Free energy of the repulsive lattice gas on the CdSO₄ net with two types of bond

The infinite CdSO₄ net has sites A and B in each cell (x,y,z). With a bare letter meaning cell 0, the bonds of type 1 are the translates of A–A(0,1,0), A–B and A–B(0,0,−1); those of type 2 are the translates of B–B(1,0,0). Each site holds n = 0 or 1 particles. The Boltzmann weight has a factor (2/5)^(nᵢnⱼ) for each bond of type 1, (7/8)^(nᵢnⱼ) for each bond of type 2 and (3/2)^nᵢ for each site. Z sums these weights on a box of N sites with free boundaries. Bound p = lim (ln Z)/N, which is −βf per site.

Bounds are rounded outwards (lower ones down, upper ones up). Gaps and percentages come from the printed numbers, unless stated otherwise.

Give the states 0, 1 independent probabilities (5/7, 2/7) on A; (4/7, 3/7) on B. By Gibbs–Bogoliubov, p is at least any state's entropy plus its mean log weight, here 0.6406 + (8/49) ln(2/5) + (9/98) ln(7/8) + (5/14) ln(3/2), so p ≥ 0.6235.

Order the sites by z, then y, then x, then letter, and write the weight as a product of one factor W per site, which depends on that site and on a few earlier ones, its shield. Summing over the last site turns its W into a number R(shield), and so on backwards, so each site multiplies Z by between min R and max R. Moving a positive factor from some sites in one W to their translates in another leaves p unchanged, and can make R more even. Each site is numbered 0, and its shield 1, 2, … is the first k of its list.
A: A(0,−1,0), B(0,0,−1), B(0,1,−1), B(0,2,−1), B(−1,0,0), B(0,−1,0), B(0,3,−1), B(0,−2,0), B(0,4,−1), A(1,−1,0), B(1,0,−1), B(1,1,−1), B(0,−3,0)
B: A, B(−1,0,0), B(0,−1,0), B(0,−2,0), A(1,−1,0), B(1,0,−1), B(0,1,−1), B(0,−3,0), B(1,−1,0), B(1,1,−1), B(0,2,−1), B(0,−4,0), B(1,−2,0)

With nothing moved, only the sites that interact with site 0 matter.
A: W = (2/5)^(n₀n₁ + n₀n₂) · (3/2)^n₀, so R(00) = 1 + 3/2 = 5/2, R(01) = R(10) = 1 + 3/5 = 8/5, R(11) = 1 + 6/25 = 31/25.
B: W = (2/5)^(n₀n₁) · (7/8)^(n₀n₂) · (3/2)^n₀, so R(00) = 1 + 3/2 = 5/2, R(01) = 1 + 21/16 = 37/16, R(10) = 1 + 3/5 = 8/5, R(11) = 1 + 21/40 = 61/40.
Hence 31/25 × 61/40 ≤ e^(2p) ≤ 5/2 × 5/2, and 0.318 ≤ p ≤ 0.917.

At k = 2, move factors from 1 of A to 0 of A; 2 of A to 0 of B; 1 of B to 0 of A and 2 of B to 0 of B.
A: W = (2/5)^(n₀n₁ + n₀n₂) · (3/2)^n₀ · (11/14)^(n₀ − n₁ − n₂) · (9/13)^n₀, so R(00) = 1 + 0.816 = 1.816, R(01) = R(10) = 1.273 + 0.415 = 1.688, R(11) = 1.620 + 0.211 = 1.831.
B: W = (2/5)^(n₀n₁) · (7/8)^(n₀n₂) · (3/2)^n₀ · (11/14)^n₀ · (13/9)^n₁ · (17/18)^(n₀ − n₂), so R(00) = 1 + 1.113 = 2.113, R(01) = 1.059 + 1.031 = 2.090, R(10) = 1.4444 + 0.6431 ≈ 2.088, R(11) = 1.529 + 0.596 = 2.125.
Hence, rounding outwards, 1.688 × 2.087 ≤ e^(2p) ≤ 1.832 × 2.126, and 0.629 ≤ p ≤ 0.680.

At k = 3, move factors from 1 of A to 0 of A; 2 of A to 0 of B; 3 of A to 0 of B; 1 of B to 0 of A; 2 of B to 0 of B and 1,2 of A to 0,3 of A.
A: W = (2/5)^(n₀n₁ + n₀n₂) · (3/2)^n₀ · (25/34)^(n₀ − n₁ − n₂) · (25/26)^n₃ · (23/33)^n₀ · (39/34)^(n₀n₃ − n₁n₂), so R(000) = 1 + 0.769 = 1.769, R(001) = 0.9615 + 0.8478 ≈ 1.809, R(010) = R(100) = 1.360 + 0.418 = 1.778, R(011) = R(101) = 1.308 + 0.461 = 1.769, R(110) = 1.6125 + 0.1983 ≈ 1.811, R(111) = 1.550 + 0.219 = 1.769.
B: W = (2/5)^(n₀n₁) · (7/8)^(n₀n₂) · (3/2)^n₀ · (25/34)^n₀ · (26/25)^n₀ · (33/23)^n₁ · (37/39)^(n₀ − n₂), so R(000) = R(001) = 1 + 1.088 = 2.088, R(010) = R(011) = 1.054 + 1.004 = 2.058, R(100) = R(101) = 1.4348 + 0.6246 ≈ 2.059, R(110) = R(111) = 1.512 + 0.576 = 2.088.
Hence, rounding outwards, 1.768 × 2.057 ≤ e^(2p) ≤ 1.811 × 2.089, and 0.645 ≤ p ≤ 0.666.

Next, arbitrary moved factors are optimized for each side separately, the lower one by a local search. The upper bound is then the Markov entropy decomposition, which replaces the entropy per site by that of a site given its shield. Gaps are relative to Δ = p − 0.5356, the gain over uniformly random states, which is 0.118 at the midpoint of the best bounds.
k | shield states | p ≥ | p ≤ | gap/Δ | time
2 | 8 | 0.641 | 0.671 | 25% | 0.1 s
3 | 16 | 0.6487 | 0.6585 | 8.3% | 0.1 s
4 | 32 | 0.6508 | 0.6572 | 5.4% | 0.2 s
5 | 64 | 0.6520 | 0.6552 | 2.7% | 0.2 s
7 | 256 | 0.6530 | 0.6542 | 1.0% | 0.3 s
9 | 1,024 | 0.65326 | 0.65384 | 0.49% | 0.9 s
11 | 4,096 | 0.65341 | 0.65367 | 0.22% | 6 s
13 | 16,384 | 0.65344 | 0.65364 | 0.17% | 50 s

Adding B(0,1,−1) for A and B(0,−1,0) for B at k = 3 divides the gap by 3.1, while adding B(0,2,−1) for A and B(0,−2,0) for B at k = 4 removes 35% of it. The Bethe approximation, 0.65351, is not excluded by the bounds. At k = 7, the upper bound is 0.917 with nothing moved, 0.6705 with one-site factors, 0.6546 with pairs and 0.6542 with triples, as with all factors. Leaving one site that doesn't interact with site 0 out of a k = 7 shield raises the unrounded upper bound by these shares of Δ: for A, B(0,1,−1) 12%, B(0,2,−1) 1.3%, B(−1,0,0) 1.8%, B(0,−1,0) 0.35%, B(0,3,−1) 0.25%; for B, B(0,−1,0) 1.6%, B(0,−2,0) 0.39%, A(1,−1,0) 0.17%, B(1,0,−1) 0.28%, B(0,1,−1) 0.015%.

The local distribution that attains the k = 13 upper bound has, uncertified, ⟨nᵢnⱼ⟩ = 0.078 on type 1, ⟨nᵢnⱼ⟩ = 0.183 on type 2 and ⟨nᵢ⟩ = 0.374, against 0.109, 0.184 and 0.357 in the product state. With the weight (3/2)^(nᵢ) changed to w^(nᵢ), w = 10/7 gives p ≤ 0.63556 and w = 63/40 gives p ≤ 0.67204. As p is convex in ln w, with slope ⟨nᵢ⟩, chords to p ≥ 0.65344 prove 0.366 ≤ ⟨nᵢ⟩ ≤ 0.382, averaged over sites.